Temple's inequality for atoms coupled to cavities on a star with three arms

The bonds ⟨ij⟩ are 1–2, 1–3, 1–4. N bosonic excitations hop by −Σ t(bᵢ†bⱼ + bⱼ†bᵢ). On sites 2, 3 and 4 a two-level atom holds at most one, at energy δ, and elsewhere a cavity holds any number, at energy 0. Enclose the lowest eigenvalue E₀ for
  (a) N = 4; t = 1; δ = 1
  (b) N = 4; t = 1; δ = −8
  (c) N = 4; t = 1; δ = 2

Bounds on energies and overlaps are rounded outwards (lower ones down, upper ones up). Percentages come from the rounded numbers as printed.

(a) Use the symmetric wavefunction ψ of the N positions, labelled by the sites' occupations. A hop from a site with n bosons then carries a factor n. No off-diagonal element is positive, so by Perron–Frobenius some ground state is nonnegative and has every symmetry. Up to the site permutations (2 3 4) and (2 3), the amplitudes (with their weights) are ψ₁ on 4000 (1), ψ₂ on 3100 (12), ψ₃ on 2110 (36), ψ₄ on 1111 (24). The weight w counts the configurations that share an amplitude, times N!/Π nᵢ!. H is symmetric for the squared norm Σ wψ², and ⟨H⟩ = Σ wψ(Hψ)/Σ wψ². On the amplitudes, H acts as
  (Hψ)₁ = −12ψ₂
  (Hψ)₂ = −ψ₁ + ψ₂ − 6ψ₃
  (Hψ)₃ = −2ψ₂ + 2ψ₃ − 2ψ₄
  (Hψ)₄ = −3ψ₃ + 3ψ₄

Delete row and column 2. What is left maps (1, 1, 1) to (0, 0, 0), so none of its levels is below the smallest entry-by-entry ratio of the second vector to the first (Barta). By interlacing, the second level of these equations is at least β = 0. Then ⟨(H − E₀)(H − β)⟩ ≥ 0 gives E₀ ≥ ⟨H⟩ − σ²/(β − ⟨H⟩), for a state of variance σ² with ⟨H⟩ < β (Temple), while E₀ ≤ ⟨H⟩.

ψ = (4, 1, 0, 0) has Hψ = (−12, −3, −2, 0), and
  ⟨ψ|ψ⟩ = 16 + 12 = 28
  ⟨ψ|Hψ⟩ = −48 − 36 = −84
  ⟨Hψ|Hψ⟩ = 144 + 108 + 144 = 396
So ⟨H⟩ = −84/28 = −3 and σ² = 396/28 − (84/28)² ≈ 5.1429. In terms of the three sums, Temple's bound is (β⟨ψ|Hψ⟩ − ⟨Hψ|Hψ⟩)/(β⟨ψ|ψ⟩ − ⟨ψ|Hψ⟩), so E₀ ≥ [−396]/[84] = −33/7 ≥ −4.7143.

ψ = (14, 5, 2, 1) has Hψ = (−60, −21, −8, −3), and
  ⟨ψ|ψ⟩ = 196 + 300 + 144 + 24 = 664
  ⟨ψ|Hψ⟩ = −840 − 1260 − 576 − 72 = −2748
  ⟨Hψ|Hψ⟩ = 3600 + 5292 + 2304 + 216 = 11412
So ⟨H⟩ = −2748/664 = −687/166 ≤ −4.1385 and σ² = 11412/664 − (2748/664)² ≈ 0.0591. Then E₀ ≥ [−11412]/[2748] = −951/229 ≥ −4.1529. This state's squared overlap with the ground state is at least (β − ⟨H⟩)/(β − E₀) (Eckart), and so by the lower bound at least 0.996.

Hence −4.1529 ≤ E₀ ≤ −4.1385, a gap of 0.35% of the trial energy's depth below the best unsymmetrized configuration (at 0). Numerically (uncertified) E₀ ≈ −4.1505, so the upper bound has 83% of the slack.

(b) Now
  (Hψ)₁ = −12ψ₂
  (Hψ)₂ = −ψ₁ − 8ψ₂ − 6ψ₃
  (Hψ)₃ = −2ψ₂ − 16ψ₃ − 2ψ₄
  (Hψ)₄ = −3ψ₃ − 24ψ₄

Delete row and column 4. What is left maps (3, 3, 4) to (−36, −51, −70), so β = −35/2.

ψ = (0, 0, 1, 4) has Hψ = (0, −6, −24, −99), and
  ⟨ψ|ψ⟩ = 36 + 384 = 420
  ⟨ψ|Hψ⟩ = −864 − 9504 = −10368
  ⟨Hψ|Hψ⟩ = 432 + 20736 + 235224 = 256392
So ⟨H⟩ = −10368/420 = −864/35 ≤ −24.6857 and σ² = 256392/420 − (10368/420)² ≈ 1.0727. Then E₀ ≥ [−(35/2)·(−10368) − 256392]/[−(35/2)·420 + 10368] ≥ −24.8350.

ψ = (1, 1, 3, 12) has Hψ = (−12, −27, −74, −297), and
  ⟨ψ|ψ⟩ = 1 + 12 + 324 + 3456 = 3793
  ⟨ψ|Hψ⟩ = −12 − 324 − 7992 − 85536 = −93864
  ⟨Hψ|Hψ⟩ = 144 + 8748 + 197136 + 2117016 = 2323044
So ⟨H⟩ = −93864/3793 ≤ −24.7466 and σ² = 2323044/3793 − (93864/3793)² ≈ 0.0595. Then E₀ ≥ [−(35/2)·(−93864) − 2323044]/[−(35/2)·3793 + 93864] ≥ −24.7549. This state's squared overlap with the ground state is at least 0.998.

Hence −24.7549 ≤ E₀ ≤ −24.7466, a gap of 1.1% of the trial energy's depth below the best unsymmetrized configuration (at −24). Numerically E₀ ≈ −24.74896, so the lower bound has 72% of the slack.

(c) Now
  (Hψ)₁ = −12ψ₂
  (Hψ)₂ = −ψ₁ + 2ψ₂ − 6ψ₃
  (Hψ)₃ = −2ψ₂ + 4ψ₃ − 2ψ₄
  (Hψ)₄ = −3ψ₃ + 6ψ₄

Delete row and column 2. What is left maps (1, 1, 1) to (0, 2, 3), so β = 0.

ψ = (4, 1, 0, 0) has Hψ = (−12, −2, −2, 0), and
  ⟨ψ|ψ⟩ = 16 + 12 = 28
  ⟨ψ|Hψ⟩ = −48 − 24 = −72
  ⟨Hψ|Hψ⟩ = 144 + 48 + 144 = 336
So ⟨H⟩ = −72/28 = −18/7 ≤ −2.5714 and σ² = 336/28 − (72/28)² ≈ 5.3878. Then E₀ ≥ [−336]/[72] = −14/3 ≥ −4.6667.

ψ = (15, 4, 1, 0) has Hψ = (−48, −13, −4, −3), and
  ⟨ψ|ψ⟩ = 225 + 192 + 36 = 453
  ⟨ψ|Hψ⟩ = −720 − 624 − 144 = −1488
  ⟨Hψ|Hψ⟩ = 2304 + 2028 + 576 + 216 = 5124
So ⟨H⟩ = −1488/453 = −496/151 ≤ −3.2847 and σ² = 5124/453 − (1488/453)² ≈ 0.5216. Then E₀ ≥ [−5124]/[1488] = −427/124 ≥ −3.4436. This state's squared overlap with the ground state is at least 0.953.

Hence −3.4436 ≤ E₀ ≤ −3.2847, a gap of 4.8% of the trial energy's depth below the best unsymmetrized configuration (at 0). Numerically E₀ ≈ −3.3589, so the lower bound has 53% of the slack.